A donor in an oblate valley and a magnetic field

The masses along x, y and z are 1, 1 and 0.5. In effective atomic units H = ½(p_x + A_x)² + ½(p_y + A_y)² + p_z² − 1/r, with A = 0.25(−y, x, 0) for a field B = 0.5. Enclose E, the lowest level with L_z = m = 0 and odd parity under z → −z, in the 3D continuum.

Bounds are rounded outwards (lower ones down, upper ones up). Gaps and percentages come from the printed numbers.

Without the attraction the spectrum starts at E₀ = 0.25, the lowest Landau level.

Lowering every inverse mass to 1 and dropping the harmonic term leaves a Coulomb level with n = 2, so E ≥ −1/(2·1·2²) ≥ −0.1250. The kinetic energy contains ½(p_x² + p_y² + p_z²) and ½p_z². Each can take part of the charge, as a Coulomb problem in 3 and 1 dimensions with n ≥ 2 and 1. Shares in the ratio 4 : 1 give E ≥ −1/10 ≥ −0.1000. From above, the trial function r e^(−λr) with nℓ = 2p has ⟨H⟩ = 0.8λ² − 0.5λ + 0.09375/λ², and λ = 0.68 gives E ≤ 0.2327.

To prove E ≥ ε, show that H − ε has no negative eigenvalue. For a share t of the kinetic energy, write H − ε = [t(p² + λ²)/2 − 1/r] + W. The bracket is diagonal in the Sturmians, which are Coulomb functions with the common exponent λ and ⟨1/r⟩ = 1. Its entries are tλn − 1, with n = radial nodes + ℓ + 1, so only the first few are negative. W is a sum of squares ‖Xψ‖². Projecting each Xψ on a few Sturmians can only lower it, and leaves a finite matrix (Bazley–Fox).

Take t = 1, λ = 0.34 and ε = −0.0579, so that W = 0.03125(x² + y²) + 0.5p_z² + 0.0001. Drop the last term, which is positive. Let c₁ to c₈ be ψ's coefficients on (nℓ) = 2p, 3p, 4p, 4f, 5p, 5f, 6p, 6f. The bracket is nonnegative on all others, and on these it gives
  −0.32c₁² + 0.02c₂² + 0.36c₃² + 0.36c₄² + 0.7c₅² + 0.7c₆² + 1.04c₇² + 1.04c₈².
Projected on n ≤ 4, the term in x² + y² adds
  4.771(c₁ − (3/2)c₂ + (3√10/10)c₃ − (2√10/5)c₄ − (√5/10)c₅ + (√5/5)c₆)²
  + 8.348(c₂ − (3√10/5)c₃ + (8√10/35)c₄ + (3√5/5)c₅ − (22√5/35)c₆ − (2√35/35)c₇ + (6√10/35)c₈)².
The term in p_z² adds
  0.1997(c₁ + (33/74)c₂ − (8√10/185)c₃ − 0.6154c₄ − (6√5/185)c₅ − (18√5/185)c₆)²
  + 0.2274(c₂ + (7√10/55)c₃ + (2√10/165)c₄ − (4√5/55)c₅ − (12√5/55)c₆)²
  + 0.1947(c₃ + (2/21)c₄ + (√2/2)c₅ + (4√2/21)c₆)²
  + 0.09714(c₄ + (√2/4)c₆)²
  + 0.08500(c₅)²
  + 0.08500(c₆)².
The sum has the diagonal 4.65, 19.4, 34.9, 12.5, 16.2, 18.3, 1.99, 3.49. Eliminating c₈ down to c₁ gives the pivots 3.49, 1.32, 5.69, 1.69, 5.43, 1.30, 0.904, 0.029. With no negative pivots, E ≥ −0.0579.

Now every square is projected on n ≤ N + 1 and ℓ ≤ max ℓ + 1. The upper bound is Rayleigh–Ritz's on n ≤ N, with its own λ, and both are checked in interval arithmetic.
N | max ℓ | functions | λ | t | lower | upper | gap/binding | seconds, given λ
2 | 1 | 1 | 0.85 | 0.3 | 0.060 | 0.24 | 1.2 | 0.09
3 | 2 | 2 | 1.1 | 0.21 | 0.068 | 0.22 | 1.0 | 0.06
4 | 3 | 4 | 0.85 | 0.26 | 0.087 | 0.133 | 0.31 | 0.1
6 | 5 | 9 | 0.85 | 0.25 | 0.0960 | 0.111 | 0.10 | 0.06
8 | 7 | 16 | 1 | 0.2 | 0.0986 | 0.1031 | 0.030 | 0.06
11 | 10 | 30 | 1.2 | 0.15 | 0.09937 | 0.1009 | 0.010 | 0.06
15 | 14 | 56 | 1.2 | 0.15 | 0.099625 | 0.09982 | 0.0013 | 0.08
21 | 18 | 108 | 1.5 | 0.1 | 0.0996509 | 0.099677 | 1.7e-4 | 0.09
29 | 22 | 198 | 2 | 0.066 | 0.09965352 | 0.0996573 | 2.5e-5 | 0.1
41 | 28 | 378 | 2 | 0.066 | 0.099653883 | 0.09965412 | 1.6e-6 | 0.3
56 | 36 | 684 | 2.5 | 0.044 | 0.0996539005 | 0.0996539073 | 4.5e-8 | 2
The binding energy obeys 0.1503460927 ≤ E₀ − E ≤ 0.1503460995, and relative gaps use its lower end. The earlier lower bounds fall short of the best upper one by 149% (heaviest mass), 133% (split charge) and 105% (the worked projection).

At N = 29 and ε = 0.09965352, W = 0.467|p_x − ip_y − 0.25i(x − iy)|² + 0.0020625(x² + y²) + 0.967p_z² + 0.00184648. Without the term in |p_x − ip_y − 0.25i(x − iy)|², the bound is 0.079; without x² + y², the bound is 0.0921; without p_z², the bound is −0.41.

Keeping only the lowest angular momenta, at N = 29 and the same λ, with t searched afresh:
max ℓ | its weight in ψ at N = 56 (uncertified) | lower | upper
1 | 0.7260 | 0.060 | 0.21
3 | 0.2046 | 0.0944 | 0.129
5 | 0.0510 | 0.0979 | 0.1092
7 | 0.0132 | 0.09912 | 0.1030
9 | 0.0036 | 0.09948 | 0.1009

The best Ritz function's moments (uncertified), with the first trial's in brackets, are ⟨1/r⟩ ≈ 0.248 (0.340), ⟨x² + y²⟩ ≈ 3.58 (6.49), ⟨z²⟩ ≈ 27.7 (9.73), ⟨p_x² + p_y²⟩ ≈ 0.282 (0.185) and ⟨p_z²⟩ ≈ 0.0948 (0.277).

Other levels, bounded the same way:
sector | level | lower | upper | level − E ≥ | ≤
m = 0, even in z | 1 | −0.32479 | −0.32473 | −0.42445 | −0.42438
m = −1, even in z | 1 | −0.06126 | −0.06125 | −0.16092 | −0.16090
m = −1, odd in z | 1 | 0.12663 | 0.12664 | 0.02697 | 0.02699

Varying B:
B | E₀ | binding at least | at most
0.15 | 0.075 | 0.12051 | 0.12052
0.35 | 0.175 | 0.14103 | 0.14104
0.5 | 0.25 | 0.15034 | 0.15035
0.7 | 0.35 | 0.15925 | 0.15927